A spin-1 Coulomb problem with Rashba coupling, in an in-plane Zeeman field

In effective atomic units, H = ½p² + (S_xp_y − S_yp_x) − 0.1S_x − 1/r, with spin-1 matrices S. Enclose E, the lowest level with even parity under x → −x combined with 2S_x² − 1, in the 2D continuum.

Bounds are rounded outwards (lower ones down, upper ones up), and each ε up to which W ≥ 0 is proved is rounded down. Gaps and percentages come from the printed numbers.

Without the attraction, H₀ has the lowest band ½p² − √((p_y − 0.1)² + p_x²). At its minimum the spin lies along the field, and the energy is E₀ = −1²/2 − 0.1 = −0.6. Below, a label (m, spin) stands for its normalized projection on the mirror sector, so that m = 0 with +1 has the spinor (|+1⟩ + |−1⟩)/√2.

Absorbing the coupling into a matrix gauge field costs at most (1 + 1)/2, so the diamagnetic inequality gives E ≥ −2 − 1 − 0.1 = −3.1. Giving 0.33p² to the attraction puts its lowest level in this sector, n = 1/2, at −2/0.66. Then the band of H₀ − 0.33p² starts at −1²/0.68 − 0.1 = −267/170. Together, E ≥ −4.601. From above, the trial function e^(−λr) with n, m, spin = 1/2, 0, 0 has ⟨H⟩ = 0.5λ² − 2λ, and λ = 2 gives E ≤ −2.

To prove E ≥ ε, show that H − ε has no negative eigenvalue. For a share t of the kinetic energy, write H − ε = [t(p² + λ²)/2 − 1/r] + W. The bracket is diagonal in the Sturmians, which are Coulomb functions with the common exponent λ and ⟨1/r⟩ = 1. Its entries are tλn − 1, with n = radial nodes + |m| + ½, so only the first few are negative. If W ≥ 0, then W ≥ WP(PWP)⁻¹PW for any projector P (Aronszajn), and with P on a few Sturmians that leaves a finite matrix.

Now P takes all Sturmians with n ≤ N. The upper bound is Rayleigh–Ritz's in the same shells, with its own λ, and both are checked in interval arithmetic.
N | functions | λ | t | lower | upper | gap/binding | seconds, given λ
1/2 | 2 | 2.4 | 0.6 | −3.08 | −2.10 | 0.42 | 0.009
3/2 | 7 | 2.4 | 0.57 | −2.921 | −2.871 | 0.022 | 0.009
5/2 | 15 | 2.4 | 0.57 | −2.90740 | −2.9037 | 0.0016 | 0.009
9/2 | 40 | 2.4 | 0.57 | −2.9065411 | −2.9065287 | 5.4e-6 | 0.01
13/2 | 77 | 2.4 | 0.57 | −2.906538157 | −2.906538119 | 1.6e-8 | 0.02
The binding energy obeys 2.306538119 ≤ E₀ − E ≤ 2.306538157, and relative gaps use its lower end. The earlier lower bounds fall short of the best upper one by 8.4% (diamagnetic inequality) and 73% (shared kinetic energy).

At N = 5/2 and λ = 2.4, a small t leaves more Sturmians with tλn < 1, and a large t makes W ≥ 0 fail sooner:
t | 1/(tλ) | W ≥ 0 is proved up to ε = | lower
0.06 | 6.94 | −0.805 | none found
0.1 | 4.17 | −0.944 | none found
0.3 | 1.39 | −1.679 | −2.9147
0.57 | 0.731 | −2.905 | −2.90740
0.78 | 0.534 | −4.620 | −4.62

The best Ritz function's moments (uncertified), with the first trial's in brackets, are ⟨1/r⟩ ≈ 4.14 (4.00), ⟨r⟩ ≈ 0.474 (0.500), ⟨S_xp_y − S_yp_x⟩ ≈ −1.58 (0) and ⟨S_x⟩ ≈ 0.446 (0). The weights of abs(m) = 0, 1 and 2 are 0.8090, 0.1901 and 9.0e-4.

Other levels, bounded the same way:
sector | level | lower | upper | level − E ≥ | ≤
odd mirror parity | 1 | −2.5355 | −2.5354 | 0.3710 | 0.3712

Varying a factor on the coupling:
factor | E₀ | binding at least | at most
0.3 | −0.145 | 2.0235 | 2.0236
0.7 | −0.345 | 2.1493 | 2.1494
1 | −0.6 | 2.3065 | 2.3066
1.4 | −1.08 | 2.5539 | 2.5541